Delsarte–Yudin and Cohn–Woo three-point bounds for 29 particles on the sphere S¹¹ with the long-range repulsion −r

N = 29 classical particles lie on the unit sphere in ℝ¹², and r is the chord between two. The energy E sums −r over all 406 pairs, and E₀ is its minimum.

Bounds are rounded outwards (lower ones down, upper ones up). The percentages that pairs and triples leave or close come from the printed bounds.

With t = x·y = 1 − r²/2, a pair has f(t) = −(2 − 2t)^(1/2). The zonal polynomials of S¹¹ are P₁ = t, P₂ = (12t² − 1)/11, P₃ = (14t³ − 3t)/11, P₄ = (224t⁴ − 84t² + 3)/143, … By the addition theorem, each structure factor S_k = 1 + (2/29) Σ_pairs P_k(t) is a sum of squares. For h = Σ c_k P_k,
E = 420.5 c₀ − 14.5 h(1) + Σ_pairs (f − h) + 14.5 Σ_(k≥1) c_k S_k,
so E₀ ≥ 420.5 c₀ − 14.5 h(1) if h ≤ f and c₁, c₂, … ≥ 0.

Where should h touch f? The uniform moments are ⟨t^j⟩ = 0, 1/12, 0, 1/56, … If S₁ to S_m vanished, a particle's 28 partners would have Σ t^j = 29⟨t^j⟩ − 1 = −1, 17/12, −1, −27/56, … up to j = m. Rule m, the Gauss or Radau quadrature for these sums, puts w partners at each root t of a polynomial. As f's derivatives are nonnegative, its Hermite interpolant there is an h ≤ f. Each has c_k ≥ 0, and proves E₀ ≥ 14.5 Σ w f. The last column is the rule's own 1 + Σ w P_(m+1)(t), which no real configuration can make negative. All entries are calculated from the unrounded t and w.
m | polynomial | t (w) | f(t) | lower bound | S_(m+1)
1 | 28t + 1 | −1/28 (28) | −1.439 | −584.34 | −1.5
2 | (t + 1)(324t − 5) | −1 (1.41), 0.015 (26.59) | −2.000, −1.403 | −581.927 | −0.52
3 | 192t² + 132t − 5 | −0.723 (2.64), 0.036 (25.36) | −1.857, −1.389 | −581.6856 | 1.9
At m = 4, the rule has a root outside (−1, 1). Rule 3 has S₅ = 0.96, S₆ = 0.84, S₇ = 1.0, S₈ = 1.0, S₉ = 1.1, and nothing negative up to k = 16, so by duality those degrees add nothing.

For an explicit h of degree 3, round the nodes to −0.7, −0.7, 0, 0 (doubled where h is tangent). Calculated unrounded and shown to 6 decimals, f's divided differences are
order 0: −1.843909, −1.843909, −1.414214, −1.414214
order 1: 0.542326, 0.61385, 0.707107
order 2: 0.102178, 0.133223
order 3: 0.044351
h = −1.843909 + 0.542326(t + 0.7) + 0.102178(t + 0.7)² + 0.044351(t + 0.7)²t
= −1.414214 + 0.707107t + 0.164269t² + 0.044351t³
= −1.400524 + 0.716611 P₁ + 0.15058 P₂ + 0.034847 P₃.
Here f − h = (t + 0.7)²t² f⁽⁴⁾(ξ)/24 ≥ 0, h(1) = −0.49849 and E₀ ≥ −581.693.

Could real particles follow rule 3? Call its shells A, B. The polynomials ℓ_a = Σ ℓ_ak P_k that are 1 on shell a and 0 on the others are 0.0474 − 1.3167 P₁, 0.9526 + 1.3167 P₁. Sums of their products would be uniform averages, so a pair in shell c, at t, would carry 29 Σ ℓ_ak ℓ_bk P_k(t)/n_k − ℓ_a(1)δ_bc − ℓ_b(1)δ_ac triangles with the other sides a and b, where n_k = 1, 12 counts harmonics. The table uses the unrounded t and ℓ.
ab on c | Gram determinant | count
AA on A | −1.328 | −0.427
AB on A | −0.011 | 2.071
BB on A | 0.472 | 23.285
AA on B | −0.011 | 0.216
AB on B | 0.472 | 2.428
BB on B | 0.996 | 21.929
The count is negative for AA on A. The count is positive, although a negative determinant forbids the triangle, for AB on A and AA on B. About one particle, each of its B partners would see others at azimuthal cosines −0.726 (×2.428), 0.035 (×21.929), so (from the unrounded values) their structure factors on S¹⁰ would start 0, 0, 0.09, 1.85, 1, 0.8.

For three distinct particles x, y, z let u = x·y, v = x·z, p = y·z − uv and q = (1 − u²)(1 − v²). The zonal polynomials of the azimuths about x become Q₀ = 1, Q₁ = p, Q₂ = (11p² − q)/10, Q₃ = (13p³ − 3pq)/10, Q₄ = (65p⁴ − 26p²q + q²)/40, Q₅ = (17p⁵ − 10p³q + pq²)/8, … Averaged over triples, M_k[i, j] = 27⟨u^i v^j Q_k⟩ + ⟨u^(i+j) (1 − u²)^k⟩ is positive semidefinite, by the same addition theorem, and the Gram determinant requires q ≥ p². A semidefinite program adds this up to total degree D, and interval arithmetic verifies its bound.
D | moments | nearest shells t (w) with w > 0.06, uncertified | lower bound | seconds
6 | 22 | −1 (0.4), −0.66 (2.3), 0.01 (20), 0.11 (5.4) | −581.6671 | 0.2
8 | 40 | −1 (0.1), −0.83 (1.7), −0.04 (16.8), 0.12 (9.3), 0.41 (0.2) | −581.6149 | 0.5
10 | 66 | −1 (0.3), −0.8 (1.3), −0.29 (0.6), −0.01 (21.9), 0.21 (3.9) | −581.6086 | 2.0
12 | 101 | −1 (0.2), −0.81 (1.7), 0 (24.5), 0.31 (1.7) | −581.6062 | 5.5
14 | 146 | −1 (0.2), −0.81 (1.7), 0 (24.5), 0.31 (1.7) | no gain | 7.0
16 | 203 | −1 (0.2), −0.81 (1.7), 0 (24.5), 0.31 (1.7) | no gain | 23

The best of 1000 numerical descents has, numerically, 2 kinds of site (15 + 14). Its pairs lie at t = −1 (×7), −0.809 (×15), −1/6 (×42), 0 (×285), 1/6 (×42), 0.309 (×15), where f = −2.000, −1.902, −1.528, −1.414, −1.291, −1.176 (at the unrounded t). Its verified energy gives −581.6062 ≤ E₀ ≤ −581.5939. Random positions average −567.70, so the correlation energy (the amount that the upper bound saves) is 13.89. Pairs alone leave 0.66% of the correlation energy. Triples close 20.2% of that at D = 6, 77.1% at D = 8, 84.0% at D = 10, 86.6% at D = 12, 86.6% at D = 14 and 86.6% at D = 16, leaving 0.089%.

At D = 8 the gain over pairs (uncertified) falls to 71% without M₀, 20% without M₁ and 50% without M₂. It stays above 95% without any one of q ≥ p², M₃ and M₄. At D = 12, S₁ to S₅ are 0, 0.0017, 0, 2.2, 0.53 in the relaxed optimum (where 0 means under 10⁻⁴) and 0, 0.0031, 0, 2.2, 0.33 in the trial. On the trial, the certificate's slack comes from M₂ (53%), penalized triangles (39%) and smaller terms (8%). No pair's slack can exceed the gap, so interval bounds on it show that a ground state has every r ≥ 0.75.